The best shape of cluster for the ionic Hubbard model on the tetragonal lattice at n = 7/4

Spin-½ electrons move on an infinite three-dimensional lattice with sites A and B in each cell. Each cell's bonds, with the far end's cell offset in brackets, are of two types:
  α (in the layers): A–B, B–A(1,0,0), B–A(0,1,1), A–B(1,−1,−1), with t = 1
  β (between layers): B–A(0,1,0), B–A(0,0,1), with t = 0.5
Each site has six bonds.

  H = −Σ_bonds t T_ij + Σ_sites [U d_i + ε n_i],

with T_ij = Σ_σ (c†_iσ c_jσ + h.c.), n_i = n_i↑ + n_i↓ and d_i = n_i↑ n_i↓. Here U = 12; ε = 0.5 on A; ε = −0.5 on B. There are n = 7/4 electrons per site, or 7/2 per cell, and e is the ground-state energy per site.

Which of these clusters of five sites gives the highest lower bound on e? Sites are named by position, so B100 is site B of cell (1,0,0).
  (a) B001 A002 B002 B010 A011
  (b) A001 B001 A002 B010 A011
  (c) B010 A011 B011 A012 B101
  (d) A021 B100 B110 A111 B111
  (e) A000 B000 A001 A011 A100
  (f) B000 A001 B001 B010 A011
  (g) A010 B010 A011 B100 A110
  (h) A011 B011 A012 B100 A111
  (i) A011 B011 B100 B101 A111

Bounds are rounded outwards (lower ones down, upper ones up). Gaps come from the printed numbers.

Averaging a ground state over the lattice's symmetries keeps its energy and gives equivalent terms equal means. So if a cluster operator h has the same total coefficient, for each type of term, as one cell of H − μ Σ n_i, then 2e − 3.5μ = ⟨h⟩, which is at least the lowest level λ of h over all sectors of particle number and Sᶻ. Each bound has its own best μ, and a cluster's means refer to a mixture of the lowest states of h with the right density. A cell has four α bonds and two β bonds, so with the sites numbered as listed, equal weights are:
cluster | bonds | shape | weight of a bond (α, β) | of a site (A, B)
(a) | α 23, β 12 15 45 | path | 4, 2/3 | 1/2, 1/3
(b) | α 12, β 23 25 45 | tree | 4, 2/3 | 1/3, 1/2
(c) | α 23 45, β 12 34 | path | 2, 1 | 1/2, 1/3
(d) | α 13 24 45, β 34 | tree | 4/3, 2 | 1/2, 1/3
(e) | α 12 24 25, β 23 | star | 4/3, 2 | 1/4, 1
(f) | α 15 23, β 12 35 45 | 4-ring, one dangling site | 2, 2/3 | 1/2, 1/3
(g) | α 12 25 34, β 23 45 | 4-ring, one dangling site | 4/3, 1 | 1/3, 1/2
(h) | α 12 14 25 45, β 23 | 4-ring, one dangling site | 1, 2 | 1/3, 1/2
(i) | α 12 13 25 35, β 45 | 4-ring, one dangling site | 1, 2 | 1/2, 1/3

Upper bounds come from trial states. Uncorrelated sites, filled at random so as to minimize just the on-site terms, have energy 8.875. A Hartree–Fock state in a doubled cell (local spins up to 0.14, hardly any net spin) gives e ≤ 8.2916. Separate rods holding 5/9 of the bonds, in matrix-product states of bond dimension 50, give e ≤ 8.3155. A gap is the distance from a lower bound to 8.2916, relative to the energy 8.875 − 8.2916 = 0.5834 gained over the uncorrelated sites.

Each bound is at its best μ. N lists the particle numbers in one optimal mixture, with uncertified probabilities.
cluster | equal weights | optimized weights | gap | N | seconds
(a) | 6.7674 | 7.7605 | 91% | 8 (0.22), 9 (0.78) | 0.2
(b) | 6.7777 | 7.7694 | 90% | 8 (0.27), 9 (0.73) | 0.2
(c) | 7.6339 | 7.7757 | 88% | 8 (0.22), 9 (0.78) | 0.2
(d) | 7.6875 | 7.7888 | 86% | 8 (0.22), 9 (0.78) | 0.1
(e) | 7.8025 | 7.8088 | 83% | 8 (0.26), 9 (0.74) | 0.1
(f) | 7.6083 | 7.7774 | 88% | 8 (0.22), 9 (0.78) | 0.2
(g) | 7.7594 | 7.7981 | 85% | 8 (0.27), 9 (0.73) | 0.2
(h) | 7.7589 | 7.8040 | 84% | 8 (0.27), 9 (0.73) | 0.1
(i) | 7.7502 | 7.7971 | 85% | 8 (0.22), 9 (0.78) | 0.1

Cluster (e) is best either way. More bonds do not settle it: (f) has 5, against 4 in (e). Reweighting helps (a) most, by 0.9931.

The weights of (a), at μ = 16.63, round to
  h = −4 T_23 − 0.38 T_12 − 0.4 T_15 − 0.22 T_45 + 5.92 d_2 + 6.08 d_5 + 8.2 d_1 + 1.46 d_3 + 2.34 d_4 − 9.68 n_2 − 6.45 n_5 − 8.86 n_1 − 5.8 n_3 − 2.47 n_4.
With 0, 1, 2, … electrons the lowest levels are about 0.00, −12.22, −22.11, −30.89, −37.38, −39.86, −41.56, −42.40, −42.685, −42.684, −42.52. The proved minimum gives e ≥ [−42.6854 + 16.63 × 3.5]/2 = 7.7598. A separate certificate, not shown, has less rounded coefficients, and its own minimum over all particle numbers gives 7.7605.

The weights of (h), at μ = 15.86, round to
  h = −2.56(T_12 + T_25)/2 − 1.44(T_14 + T_45)/2 − T_23 + 9.39(d_1 + d_5)/2 + 2.61 d_3 + 8.58 d_2 + 3.42 d_4 − 12.17(n_1 + n_5)/2 − 3.19 n_3 − 11.78 n_2 − 4.58 n_4.
The levels are about 0.00, −12.42, −20.34, −26.06, −30.81, −34.72, −37.10, −39.09, −39.902, −39.902, −39.44. The proved minimum gives e ≥ [−39.9020 + 15.86 × 3.5]/2 = 7.8040.

For (e), at μ = 15.8, h is the sum over rows of the coefficient times the average of the operators.
operators | equal share | mean at equal shares (uncertified) | optimized coefficient, rounded
d_i on A, total 12:
  d_1, d_4, d_5 | 3/4 | 0.72 | 9.21
  d_3 | 1/4 | 0.83 | 2.79
n_i on A, total −15.3:
  n_1, n_4, n_5 | 3/4 | 1.72 | −11.91
  n_3 | 1/4 | 1.83 | −3.39
The terms that leave no choice add −4(T_12 + T_24 + T_25)/3 − T_23 + 12 d_2 − 16.3 n_2.
The levels are about 0.00, −16.79, −24.32, −28.15, −31.95, −35.35, −37.64, −38.80, −39.682, −39.682, −39.20. The proved minimum gives e ≥ [−39.6823 + 15.8 × 3.5]/2 ≥ 7.8088. Equal weights let ⟨n_3⟩ exceed ⟨n_1⟩ by 0.11, and the optimum brings both to about 1.75.

The gap 0.4828 of (e) splits among the terms of H by the difference of their uncertified means:
term | coefficient per site | mean in the bound | in the best trial state | part of the gap
T_ij on α bonds | −2 | 0.4883 | 0.3212 | 0.334
T_ij on β bonds | −0.5 | 0.4803 | 0.1593 | 0.161
d_i on A | 6 | 0.7475 | 0.7065 | −0.246
d_i on B | 6 | 0.7572 | 0.7997 | 0.255
n_i on A | 0.25 | 1.7451 | 1.7031 | −0.011
n_i on B | −0.25 | 1.7550 | 1.7969 | −0.010

Two shapes can share H, each adding its own λ. Pairing (e) with (a), (b), (c), (d), (f), (g), (h) or (i) gains nothing at this precision.

Result: 7.8088 ≤ e ≤ 8.2916, a gap of 83%. The lower bound comes from cluster (e), as worked above.

With U tripled, the optimized bounds become (a) 25.7618, (b) 25.7722, (c) 25.7809, (d) 25.8010, (e) 25.8333, (f) 25.7833, (g) 25.8153, (h) 25.8277 and (i) 25.8175, so the lead is unchanged.